A band-filling lower bound for the infinite-U Hubbard model on the triangular lattice at n = 7/8

Spin-½ electrons move on an infinite two-dimensional lattice, and the operators c are projected so that no site is doubly occupied. The bond vectors, in the lattice basis, are (1,0), (0,1), (1,1). Each site has six bonds.

  H = −Σ_bonds t T_ij,

with T_ij = Σ_σ (c†_iσ c_jσ + h.c.) and n_i = n_i↑ + n_i↓. Here t = −1. There are n = 7/8 electrons per site, and e is the ground-state energy per site. How well does Pauli's principle for the projected operators bound e?

Bounds are rounded outwards (lower ones down, upper ones up), and a tiny safety margin can shift even round values. Gaps and percentages come from the printed numbers.

All sites are equivalent, so a ground state averaged over lattice symmetries and spin rotations has ⟨n_iσ⟩ = 7/16. The projected operators obey {c_iσ, c†_jσ} = δ_ij (1 − n_i,−σ), so a level ε of the hopping matrix holds at most 9/16 of an electron of each spin. For any μ,
  e ≥ 0.875μ + 2 avg f(ε), with f = min(0, τ) and τ = (9/16)(ε − μ),
where avg is the mean over the levels.

The band is ε = 2 cos k₁ + 2 cos k₂ + 2 cos(k₁ + k₂). Let w sum the products of t over the walks of j steps from the origin to each site. By j:
    1: −1 on (−1,−1), (−1,0), (0,−1), (0,1), (1,0), (1,1). Σw² = 6.
    2: 6 on (0,0); 2 on (−2,−1), (−1,−2), (−1,−1), (−1,0), (−1,1), (0,−1), (0,1), (1,−1), (1,0), (1,1), (1,2), (2,1); 1 on (−2,−2), (−2,0), (0,−2), (0,2), (2,0), (2,2). Σw² = 90.
    3: −15 on 6 sites; −12 on (0,0); −6 on 12 sites; −3 on 12 sites; −1 on 6 sites. Σw² = 2040.
    4: 90 on (0,0); 60 on 6 sites; 48 on 6 sites; 34 on 6 sites; 16 on 12 sites; 12 on 6 sites; 6 on 6 sites; 4 on 12 sites; 1 on 6 sites. Σw² = 54810.
    5: −360 on (0,0); −340 on 6 sites; −220 on 6 sites; −200 on 6 sites; −120 on 12 sites; −75 on 6 sites; −40 on 6 sites; −35 on 12 sites; −20 on 6 sites; −10 on 12 sites; −5 on 12 sites; −1 on 6 sites. Σw² = 1588356.
    6: 2040 on (0,0); 1680 on 6 sites; 1320 on 6 sites; 1095 on 6 sites; 690 on 12 sites; 530 on 6 sites; 330 on 6 sites; 270 on 12 sites; 156 on 6 sites; 90 on 12 sites; 66 on 12 sites; 30 on 6 sites; 20 on 6 sites; 15 on 12 sites; 6 on 12 sites; 1 on 6 sites. Σw² = 47977776.
The moment M_j = avg ε^j is (−1)^j w at the start, and M_2j = Σw². These and longer walks give M_1 = 0, M_2 = 6, M_3 = 12, M_4 = 90, M_5 = 360, M_6 = 2040, M_7 = 10080 and M_8 = 54810.

A site's |t| add up to 6, so x = ε/6 lies in [−1, 1], and any polynomial p(x) ≤ f there gives a bound. It suffices that p ≤ 0 and p ≤ τ, which exact root isolation confirms. The mean of x^j is M_j/6^j.
  μ = 1.6: τ = 0.5625ε − 0.9, p = −1.73x² + 2.61x − 0.985, and 1.4 + 2(−0.985 − 1.73 × 1/6) gives e ≥ −1.1467.
  μ = 2.8: τ = 0.5625ε − 1.575, p = −0.819x⁴ − 1.017x³ − 0.408x² + 3.318x − 1.579, and 2.45 + 2(−1.579 − 0.408 × 1/6 − 1.017 × 1/18 − 0.819 × 5/72) gives e ≥ −1.0708.
  μ = 1.9: τ = 0.5625ε − 1.06875, p = −4.288x⁶ + 7.998x⁵ − 0.549x⁴ − 4.518x³ − 0.992x² + 3.418x − 1.07, and 1.6625 + 2(−1.07 − 0.992 × 1/6 − 4.518 × 1/18 − 0.549 × 5/72 + 7.998 × 5/108 − 4.288 × 85/1944) gives e ≥ −1.0209.
For the last, with each entry rounded from its exact value:
ε | τ | f | p
−6 | −4.444 | −4.444 | −13.797
−4.5 | −3.600 | −3.600 | −5.120
−3 | −2.756 | −2.756 | −2.814
−1.5 | −1.913 | −1.913 | −1.927
0 | −1.069 | −1.069 | −1.070
1.5 | −0.225 | −0.225 | −0.343
3 | 0.619 | 0 | −0.025
4.5 | 1.463 | 0 | −0.009
6 | 2.306 | 0 | −0.001

Upper bounds come from trial states. Uncorrelated sites, filled at random, have energy 0. A Fermi sea with one fixed spin direction on each site (a net spin of 0.44 per site) gives e ≤ −0.5922. Separate strips holding 5/6 of the bonds, in matrix-product states of bond dimension 50, give e ≤ −0.5303. A gap is the distance from a lower bound to −0.5922, relative to the energy 0.5922 gained over the uncorrelated sites.

Higher degrees use longer walks:
highest degree allowed | μ | lower bound | gap | seconds
2 | 1.6 | −1.1467 | 94% | 0.1
4 | 2.8 | −1.0708 | 81% | 0.1
6 | 1.9 | −1.0209 | 72% | 0.2
8 | 2.25 | −0.9986 | 69% | 0.2
12 | 2.09 | −0.9850 | 66% | 0.2
16 | 2.03 | −0.9811 | 66% | 0.6
24 | 2.06 | −0.9759 | 65% | 1

Without the projection, the degree-24 bound on the free band is −1.8602, a gap of 214%. The table's last row closes 70% of that.

Anderson's bound instead spreads one cell of H − μN over equivalent terms of an operator h on the sites 00 01 02 11 12 22, numbered from 1, and takes its lowest level over all particle numbers. Sites are named by position, so 10 is the site at (1,0). The best weights, at μ = 6, round to
  h = 2.54(T_12 + T_14 + T_23 + T_35 + T_46 + T_56)/6 + 0.46(T_24 + T_25 + T_45)/3 − 2.54(n_1 + n_3 + n_6)/3 − 3.46(n_2 + n_4 + n_5)/3.
With 0, 1, 2, … electrons the lowest levels are about 0.00, −1.69, −3.28, −4.81, −5.56, −6.000, −6.000. The proved minimum gives e ≥ −6.0001 + 6 × 0.875 = −0.7501.
Below, n varies, and new upper bounds are from mean-field states.
n | no projection | degree 24 | cluster | upper bound
1/8 | −0.3590 | −0.3579 | −0.3751 | −0.3357
1/4 | −0.6811 | −0.6705 | −0.7501 | −0.6078
1/2 | −1.2328 | −1.1606 | −1.3417 | −0.9882
3/4 | −1.6845 | −1.2982 | −1.1812 | −0.9151
7/8 | −1.8602 | −0.9759 | −0.7501 | −0.5922
The cluster beats the degree-24 bound at n = 3/4 and 7/8.

Result: −0.7501 ≤ e ≤ −0.5922, a gap of 27%. The lower bound comes from the cluster, as worked above.